Two electrons in an oblate quantum dot

Two electrons in a trap with frequencies 1, 1 and 1.5 have the relative Hamiltonian H = p² + ¼[x² + y² + 2.25z²] + λ/r on ℝ³, in oscillator units, with λ = 2. E₁ ≤ E₂ ≤ … are its triplet levels that are odd in z, with angular momentum 2 about that axis.

Bounds, including ρ, are rounded outwards (lower ones down, upper ones up). Gaps come from the printed numbers.

At λ = 0, the levels 1.5(i + ½) + (j + 1), with i odd and j = 2, 4, …, begin with 5.25 at (1, 2), 7.25 at (1, 4), 8.25 at (3, 2), 9.25 at (1, 6) and 10.25 at (3, 4). The tangent 2/r ≥ 3/2.93 − r²/2.93³ takes 0.15902 off each squared trap frequency, leaving modes 1.44602 and 0.91705. So E₁ ≥ 5.944 from 1.02389 + 1.5 × 1.44602 + 3 × 0.91705 and E₂ ≥ 7.778 from 1.02389 + 1.5 × 1.44602 + 5 × 0.91705.

Trial functions are rᵏ Y(l, m = 2) exp(−0.3r²), with θ the angle from the z axis and |l| ≤ k ≤ D. H sends rᵏ to [l(l + 1) − k(k + 1)]rᵏ⁻² + λrᵏ⁻¹ + (1.2k + 1.8)rᵏ + (−0.11 + 0.3125 cos²θ)rᵏ⁺², and between l = 3, 5 and 7, cos²θ has diagonal 1/3, 17/39, 103/221 and couplings √(4/99) and √(96/1859).

Levels rise with λ, and if Eₙ₊₁ ≥ ρ, a state with mean η < ρ and variance σ² proves Eₙ ≥ η − σ²/(ρ − η). So start from E₅ ≥ 10.25, and raise λ while the Ritz value of E₄ (D = 28) stays under that.
λ | Ritz values just below η | η − σ²/(ρ − η) | from here on
2 | 6.01, 7.93, 8.92 | 9.8827 − (8.0×10⁻¹⁵)/(10.25 − 9.8827) | E₄ ≥ 9.882

At λ = 2, take ρ = 9.882. On the lowest three Ritz vectors, each negative eigenvalue μ of H − ρ against (H − ρ)² gives one of Lehmann's lower bounds ρ + 1/μ, from E₃ down. E₁'s gap is relative to its Coulomb shift 0.758.
D | functions | E₃ | E₂ | E₁ | σ² for E₁ | gap | time
6 | 6 | [8.61, 9.10] | [7.81, 8.07] | [6.004, 6.016] | 0.034 | 1.6% | 7 ms
8 | 12 | [8.870, 8.933] | [7.914, 7.947] | [6.00794, 6.00845] | 0.0019 | 0.067% | 9 ms
12 | 30 | [8.91780, 8.91809] | [7.93459, 7.93472] | [6.00818366, 6.00818417] | 1.9×10⁻⁶ | 6.7×10⁻⁵% | 20 ms
16 | 56 | [8.91805393, 8.91805427] | [7.93468892, 7.93468906] | [6.008184006, 6.008184007] | 1.0×10⁻⁹ | 1.3×10⁻⁷% | 30 ms
For E₁ alone, ρ = 7.778 would have served too. E₁'s trial state has weights 0.9495, 0.0490, 0.0015 in l = 3, 5, 7, and under 0.0001 in each other l.